A local average in the hard-core lattice gas on the Union Jack lattice with two types of bond

The infinite Union Jack lattice has sites A and B in each cell (x,y). With a bare letter meaning cell 0, the bonds of type 1 are the translates of A–A(1,0), A–B, A–B(−1,0), A–B(0,−1) and A–B(−1,−1); those of type 2 are the translates of A–A(0,1). Each site holds n = 0 or 1 particles. The Boltzmann weight has a factor (1 − nᵢnⱼ) for each bond of type 1, (1/3)^(nᵢnⱼ) for each bond of type 2 and (1/3)^nᵢ for each site. Bound ⟨nᵢ⟩ on site A, averaged over the lattice's symmetries, in any periodic Gibbs state.

Bounds are rounded outwards (lower ones down, upper ones up), and the gaps between them come from the printed numbers.

Averaging over lattice symmetries keeps a state Gibbs. In a Gibbs state any finite set of free sites has Boltzmann probabilities given its boundary (the Dobrushin–Lanford–Ruelle equations), but the boundary's distribution is unknown. So any quantity's average lies between its least and greatest conditional mean, and terms that average to zero by symmetry may be added to it first. The tables give these conditional means, with one boundary state for each distinct row of means, and in each ⟨X⟩ is the wanted average. Boundary states that break an exclusion, or leave the free sites no allowed state, cannot occur and are left out.

Let site 0 = A be free, with the boundary 1 = A(1,0), 2 = A(−1,0), 3 = B, 4 = B(−1,0), 5 = B(0,−1), 6 = B(−1,−1), 7 = A(0,1), 8 = A(0,−1). Take X = n₀ and Y = (n₁ + n₂)/2. By symmetry ⟨X⟩ = ⟨Y⟩.
boundary | odds 0:1 | X | Y | X − (X − Y) | X − (1/5)(X − Y)
00000000 | 3:1 | 1/4 | 0 | 0 | 1/5
00000001 | 9:1 | 1/10 | 0 | 0 | 0.080
00000011 | 27:1 | 1/28 | 0 | 0 | 0.029
00000100 | 1:0 | 0 | 0 | 0 | 0
01000000 | 1:0 | 0 | 1/2 | 0.500 | 0.100
11000000 | 1:0 | 0 | 1 | 1.000 | 1/5
X − (X − Y) is least at 00000000, 00000001 and two other rows, so ⟨X⟩ ≥ 0. X − (1/5)(X − Y) is greatest at 00000000 and 11000000, so ⟨X⟩ ≤ 1/5.

Let sites 0 = B(−1,−1) and 1 = A be free, with the boundary 2 = A(−1,−1), 3 = A(0,−1), 4 = A(−1,0), 5 = A(1,0), 6 = B, 7 = B(−1,0), 8 = B(0,−1), 9 = A(0,1). Take X = n₁, Y = n₄ and V = n₂. By symmetry ⟨X⟩ = ⟨Y⟩ and ⟨X⟩ = ⟨V⟩.
boundary | odds 00:01:10 | X | Y | V | X − (X − V) | X − (4/23)(X − Y) + (1/22)(X − V)
00000000 | 3:1:1 | 1/5 | 0 | 0 | 0 | 441/2530
00000001 | 9:1:3 | 1/13 | 0 | 0 | 0 | 0.067
00000010 | 3:0:1 | 0 | 0 | 0 | 0 | 0
00100000 | 1:0:0 | 0 | 1 | 0 | 0 | 0.174
01000000 | 9:1:0 | 1/10 | 0 | 0 | 0 | 0.087
01000001 | 27:1:0 | 1/28 | 0 | 0 | 0 | 0.031
10000000 | 3:1:0 | 1/4 | 0 | 1 | 1.000 | 0.172
10000001 | 9:1:0 | 1/10 | 0 | 1 | 1.000 | 0.042
10000010 | 1:0:0 | 0 | 0 | 1 | 1.000 | −0.045
10100000 | 1:0:0 | 0 | 1 | 1 | 1.000 | 0.128
X − (X − V) is least at 00000000, 00000001 and four other rows, so ⟨X⟩ ≥ 0. X − (4/23)(X − Y) + (1/22)(X − V) is greatest at 00000000, so ⟨X⟩ ≤ 441/2530.

Using every such identity gives a linear program for the boundary states' probabilities. Each row below adds one set of free sites, which replaces any that it contains. Gaps are relative to |⟨nᵢ⟩|, which is 0.0826 at the last row's midpoint.
region added | unknowns | ⟨nᵢ⟩ ≥ | ⟨nᵢ⟩ ≤ | gap | time
each single site | 24 | 0.000 | 0.167 | 202% | 0.01 s
B(−1,−1), A | 55 | 0.076 | 0.097 | 25% | 0.02 s
A, A(0,1) | 157 | 0.076 | 0.093 | 21% | 0.05 s
A, A(1,0) | 238 | 0.0774 | 0.0871 | 12% | 0.08 s
B(−1,−1), B(−1,0), A | 225 | 0.0774 | 0.0867 | 11% | 0.06 s
B(−1,−1), B(0,−1), A | 265 | 0.0774 | 0.0866 | 11% | 0.1 s
B(−1,−1), B(0,−1), B(−1,0), A | 263 | 0.0783 | 0.0862 | 9.6% | 0.1 s
B(−1,−1), B(0,−1), B(−1,0), A, B | 220 | 0.0783 | 0.0862 | 9.6% | 0.06 s
B(−1,−1), B(−1,0), A, B, B(−1,1), A(0,1) | 254 | 0.0792 | 0.0859 | 8.1% | 0.1 s
B(−1,−1), B(0,−1), B(−1,0), A, B, B(−1,1), A(0,1) | 401 | 0.0792 | 0.0859 | 8.1% | 0.7 s

In row 10, the range is [0.0000, 0.2501] from one region and its own symmetries alone, [0.0754, 0.0960] with identities between single sites and [0.0790, 0.0868] with those between pairs. With the weight (1/3)^(nᵢnⱼ) changed to w^(nᵢnⱼ), row 10 gives [0.0752, 0.0828] at w = 1/8, [0.0766, 0.0839] at w = 1/5, [0.0826, 0.0886] at w = 1/2 and [0.0862, 0.0916] at w = 2/3.